Hydrogen in a hard sphere with a magnetic field

In atomic units and without spin, H = ½(p + A)² − 1/r, with A = (−y, x, 0), in the continuum ball r < 2, with ψ = 0 at its wall. Enclose E, the lowest level with L_z = 0 and even parity in z. Levels are counted within that sector.

Bounds are rounded outwards (lower ones and floors down, upper ones up). Gaps come from the printed numbers.

Split off U = 0.5(x² + y²), which is at least 0 in the ball. The rest, including L_z, separates, and local energies bound its first levels:
level | orbital | at least
1 | 1s | −0.126
2 | 3d | 3.327
3 | 2s | 3.327

Try f = (2 − r)Y(0, 0), where Y(ℓ, m) are normalized spherical harmonics with Condon–Shortley signs.
  (x² + y²)Y(0, 0) = r²[(2/3)Y(0, 0) − (2√5/15)Y(2, 0)], and ⟨r²⟩ = 8/7.
With ⟨½p²⟩ = 5/4 and ⟨1/r⟩ = 5/4, E ≤ 1.25 − 1.25 + 8/21 ≤ 0.381, and the variance is 1.067. Temple's bound E ≥ ⟨H⟩ − variance/(ρ − ⟨H⟩) needs a floor ρ under level 2 but above ⟨H⟩, and 3.327 is one.

With ρ = 3.327 as the floor for level 2, the single function f gives about 0.3810 − 1.067/2.946, so E ≥ 0.01. Four orthogonal functions, each normalized, do better:
function | row of H | row of H² | coefficient
(2 − r)Y(0, 0) | 0.3810, 0.9134, −0.2057, 0 | 1.2123, 5.0878, −1.1652, −0.6078 | 50
(2 − r)(r − 1)Y(0, 0) | 0.9134, 3.9444, −0.2177, −0.1504 | 5.0878, 24.8785, −2.4940, −3.3985 | −8
r²(2 − r)Y(2, 0) | −0.2057, −0.2177, 4.2348, 1.9848 | −1.1652, −2.4940, 27.4309, 55.2352 | 4
r²(2 − r)(r − 7/5)Y(2, 0) | 0, −0.1504, 1.9848, 11.5607 | −0.6078, −3.3985, 55.2352, 243.7457 | −1
That mixture has ⟨H⟩ ≈ 466.9071/2581 ≈ 0.1809, ⟨H²⟩ ≈ 493.4325/2581 ≈ 0.1912 and variance 0.158, so 0.130 ≤ E ≤ 0.181.

Lehmann's lower bound is Temple's for the best mixture. Here it and Ritz's upper bound use polynomials in r, x, y and z that vanish at the wall, and Δ ≈ 3.40 is the distance to level 2.
degree | functions | Lehmann from 3.327 | Ritz | gap/Δ | seconds, given the matrices
1 | 1 | 0.01 | 0.39 | 0.11 | 0.004
2 | 2 | 0.127 | 0.161 | 0.010 | 0.004
3 | 4 | 0.1443 | 0.1472 | 8.5e-4 | 0.005
4 | 6 | 0.145903 | 0.145996 | 2.7e-5 | 0.004
5 | 9 | 0.145944 | 0.145982 | 1.1e-5 | 0.004
7 | 16 | 0.145976302 | 0.145976373 | 2.1e-8 | 0.004

The best function has ⟨x² + y²⟩ ≈ 0.505 (f has 0.762), and its largest weights are 0.9981 on Y(0, 0), 0.0018 on Y(2, 0) and 1.5e-6 on Y(4, 0) (uncertified).

Scaling the applied field:
factor | steps in s | level 2's floor before | after | lower | upper
0.1 | 0 | 3.327 | 3.327 | −0.12209 | −0.12208
0.3 | 0 | 3.327 | 3.327 | −0.09894 | −0.09893
0.7 | 0 | 3.327 | 3.327 | 0.01267 | 0.01268
1 | 0 | 3.327 | 3.327 | 0.14597 | 0.14598
1.3 | 1 | 3.327 | 3.680 | 0.31265 | 0.31266